Weighted clusters for the spin-1/2 Heisenberg model in a field on the pendant-spin hyperhoneycomb lattice, J = (1, 1, 1), h = 1.2

Spins 1/2 sit on the infinite hyperhoneycomb lattice with one extra site hanging from every site. Its 3D cell has eight sites (A1 to A4, B1 to B4), and A2(0,1,0) is A2 shifted by (0,1,0) cells. Each cell's ten bonds form three symmetry classes:
class 1, J₁ = 1: A1–A3, A2–A4 (making dimers)
class 2, J₂ = 1: A1–A2, A1–A2(0,1,0), A3–A4(0,0,1), A3–A4(−1,0,1) (making chains)
class 3, J₃ = 1: A1–B1, A2–B3, A3–B4, A4–B2 (to the pendant sites, making dimers)
H = Σ J Sᵢ·Sⱼ − h Σ Sᶻᵢ counts each bond once, with h = 1.2 and ħ = 1. Bound the ground-state energy per site, e.

Bounds are rounded outwards (lower ones down, upper ones up), and the levels in the term-by-term sum down. Unless stated otherwise, gaps and percentages come from the printed numbers.

Let c₁, c₂, c₃ be the means of ⟨S·S⟩ over each class and m(A), m(B) those of ⟨Sᶻ⟩ over each letter's sites. Then e = 0.25 c₁ + 0.5 c₂ + 0.5 c₃ − 0.6 m(A) − 0.6 m(B). Let each bond take the field 0.3 |J| from an A site and 1.2 |J| from a B site. One bond splits by its total Sᶻ, with levels −0.75, 0.25, −0.05, 0.55 in classes 1 and 2; −0.25 ± √0.4525, −0.5, 1 in class 3. Term by term, e ≥ −(3/4) × 0.75 − (1/2) × 0.9227 > −1.0239.

Any state bounds e from above. These repeat a unit along the given cell vectors, perhaps with commuting or disjoint gates on top, so that interval arithmetic can evaluate them on the infinite lattice.
optimized unit | repeated by | e ≤
eight unentangled spins | (1,0,0) (0,1,0) (0,0,1) | −0.5339
eight spins with 10 commuting gates exp(−iθSᶻSᶻ), one a bond, in local axes | (1,0,0) (0,1,0) (0,0,1) | −0.6057
one 16-site cluster | (1,0,0) (0,2,0) (0,1,−1) | −0.5928
one 16-site cluster joined by three 4-site gates | (1,0,0) (0,2,0) (0,1,−1) | −0.6168

For Anderson's cluster bound, spread one cell's total couplings, 2 for c₁, 4 for c₂, 4 for c₃, −4.8 for m(A) and −4.8 for m(B), over the matching terms in a cluster, to make an operator W. Averaged over its symmetry copies, ⟨W⟩ = 8e in the ground state, so e ≥ λ/8 for its lowest eigenvalue λ. The weights can be tuned, and other terms added with weights that cancel over equivalent places, since neither changes that average. These are six of 48 clusters tried with tuned weights, each the best trade-off of bound and simplicity in its size range, except V, picked as a weaker contrast:
I, A1 with its four neighbours and one further site: A1, A3, B1, B4, A2, A2(0,1,0)
II, a class-1 bond with its six neighbours: A1, A3, B1, B4, A2, A2(0,1,0), A4(0,0,1), A4(−1,0,1)
III, a class-2 bond with its six neighbours and two further sites: A1, A2, B1, B3, A3, A4, A1(0,−1,0), A2(0,1,0), A3(0,−1,0), A4(0,1,0)
IV, a class-2 bond with its six neighbours and four further sites: A1, A2, B1, B3, A3, A4, A1(0,−1,0), A2(0,1,0), A3(0,−1,0), A4(0,1,0), A1(0,1,0), A2(0,−1,0)
V, a class-1 bond with its six neighbours and four further sites: A1, A3, B1, B4, A2, A2(0,1,0), A4(0,0,1), A4(−1,0,1), A4, A2(0,0,1), A4(0,1,0), A2(−1,0,1)
VI, a class-2 bond with its six neighbours and six further sites: A1, A2, B1, B3, A3, A4, A1(0,−1,0), A2(0,1,0), B1(0,−1,0), B3(0,1,0), A3(0,−1,0), A4(0,1,0), A1(0,1,0), A2(0,−1,0)

The table has certified lower bounds on e, with the number of free weights in brackets. The gap is from a row's best bound to the best trial state's energy, relative to that energy's magnitude, 0.6168.
cluster | sites | bonds by class | equal weights | tuned weights | added pair terms | added three-site terms | gap | seconds
I | 6 | 1+2+2 | −0.7672 | −0.6671 (4) | −0.6652 (8) | −0.6652 (16) | 7.8% | 0.3
II | 8 | 1+4+2 | −0.7885 | −0.6592 (1) | none free | none free | 6.9% | 0.9
III | 10 | 4+3+2 | −0.8095 | −0.6558 (5) | −0.6472 (21) | −0.6466 (83) | 4.8% | 2
IV | 12 | 4+5+2 | −0.7907 | −0.6512 (7) | −0.6439 (37) | not run | 4.4% | 4
V | 12 | 5+4+2 | −0.8157 | −0.6551 (3) | −0.6514 (7) | −0.6501 (15) | 5.4% | 3
VI | 14 | 4+5+4 | −0.7685 | −0.6459 (9) | −0.6425 (57) | not run | 4.2% | 21
On VI, tuned weights close 81% of the gap from −0.7685 and added pair terms 2.2%.

Number the sites of VI from 1 to 14. Each row's terms share its weight evenly.
for | terms | equal weight | mean in a ground state of that W | tuned weight
c₁ | 1–5, 2–6 | 1 | −0.104 | 1.3
c₁ | 7–11, 8–12 | 1 | −0.292 | 0.7
c₂ | 1–2 | 0.8 | −0.546 | 1.4
c₂ | 1–8, 2–7 | 1.6 | −0.219 | 2
c₂ | 7–14, 8–13 | 1.6 | −0.449 | 0.6
c₃ | 1–3, 2–4 | 2 | −0.152 | 2.6
c₃ | 7–9, 8–10 | 2 | −0.371 | 1.4
m(A) | 1, 2 | −0.96 | 0.027 | −2.8
m(A) | 5, 6 | −0.96 | 0.474 | −0.3
m(A) | 7, 8 | −0.96 | −0.253 | −1.5
m(A) | 11, 12 | −0.96 | 0.468 | −0.1
m(A) | 13, 14 | −0.96 | 0.394 | −0.1
m(B) | 3, 4 | −2.4 | 0.454 | −3.1
m(B) | 9, 10 | −2.4 | 0.437 | −1.7
Equal weights let m(A) be −0.253 on site 7 but 0.474 on the equivalent site 5. Tuning gives these two terms the weights −0.75 and −0.15, and both means become 0.062 in a mixture of the tuned W's lowest states. For total Sᶻ = 0, 1, 2, 3, 4, W's lowest levels are −4.9184, −5.1211, −5.1686, −5.1678, −5.0850, and no other sector goes below the least of them. With these rounded weights, interval Cholesky factorization proves W ≥ −5.1686, so e ≥ −0.6461. The table's −0.6459 comes from a separate certificate, with the weights tuned to seven decimals.

That optimum still tells apart operators that the lattice makes equivalent. Added terms equalize the sets (a), (b) and (c) in turn, each the best of up to four tried, using eight of the 48 further free weights.
set | added terms | mean just before its turn | weight
(a) | SˣSˣ + SʸSʸ on 1–11, 2–12 | −0.137 | 0.24
(a) | SˣSˣ + SʸSʸ on 5–7, 6–8 | −0.157 | −0.04
(a) | SˣSˣ + SʸSʸ on 5–13, 6–14 | −0.230 | −0.2
(b) | SˣSˣ + SʸSʸ on 1–4, 2–3 | 0.090 | −0.04
(b) | SˣSˣ + SʸSʸ on 1–10, 2–9 | 0.083 | −0.23
(b) | SˣSˣ + SʸSʸ on 3–8, 4–7 | 0.095 | 0.16
(b) | SˣSˣ + SʸSʸ on 9–14, 10–13 | 0.108 | 0.11
(c) | SˣSˣ + SʸSʸ on 1–6, 2–5 | 0.168 | −0.01
(c) | SˣSˣ + SʸSʸ on 1–12, 2–11 | 0.164 | −0.18
(c) | SˣSˣ + SʸSʸ on 5–8, 6–7 | 0.168 | 0.07
(c) | SˣSˣ + SʸSʸ on 11–14, 12–13 | 0.185 | 0.12
The 14 earlier weights are now 1.36, 0.64, 1.38, 2, 0.62, 2.68, 1.32, −2.85, −0.29, −1.42, −0.16, −0.08, −3.12, −1.68. With this rounding, W ≥ −5.1495, so e ≥ −0.6437, a gain of 0.0024. With unrounded weights, the three steps bring 79%, 14% and 7% of the gain. The table's −0.6425 comes from a separate certificate, with all 57 free weights tuned to seven decimals.

The best lower bound is the table's entry for VI with added pair terms, whose certificate isn't printed. So −0.6425 ≤ e ≤ −0.6168, which is 0.0829 to 0.1086 below the unentangled state's −0.5339. Diagonalizing 16 sites with periods (1,1,0) (1,0,−1) (1,−1,0) gives an uncertified −0.6409.
uncertified mean | optimum of cluster VI | best trial state | difference × coefficient in e
c₁ | −0.3992 | −0.3224 | 0.0192
c₂ | −0.3362 | −0.3222 | 0.0070
c₃ | −0.1514 | −0.1363 | 0.0076
m(A) | 0.0581 | 0.0722 | −0.0085
m(B) | 0.4400 | 0.4394 | 0.0004
The last column adds up to 0.0257, which is cluster VI's gap.

Retuning cluster IV, without added terms, at other values of h gives these bounds, beside some of its uncertified means:
h | e ≥ | m(A) | m(B)
0.45 | −0.5064 | 0.01 | 0.20
0.7 | −0.5423 | 0.03 | 0.34
0.95 | −0.5928 | 0.04 | 0.40
1.45 | −0.7158 | 0.09 | 0.45
1.7 | −0.7858 | 0.11 | 0.46
2.2 | −0.9402 | 0.18 | 0.48
Used as a trial state at another h, the original ground state has energy e + (−0.5 m(A) − 0.5 m(B))(h − 1.2), which can't be below that row's bound. Since e ≤ −0.6168, h = 2.2 gives 0.5 m(A) + 0.5 m(B) ≤ (−0.9402 + 0.6168)/(−1) ≤ 0.324 and h = 0.7 gives 0.5 m(A) + 0.5 m(B) ≥ (−0.5423 + 0.6168)/0.5 ≥ 0.149.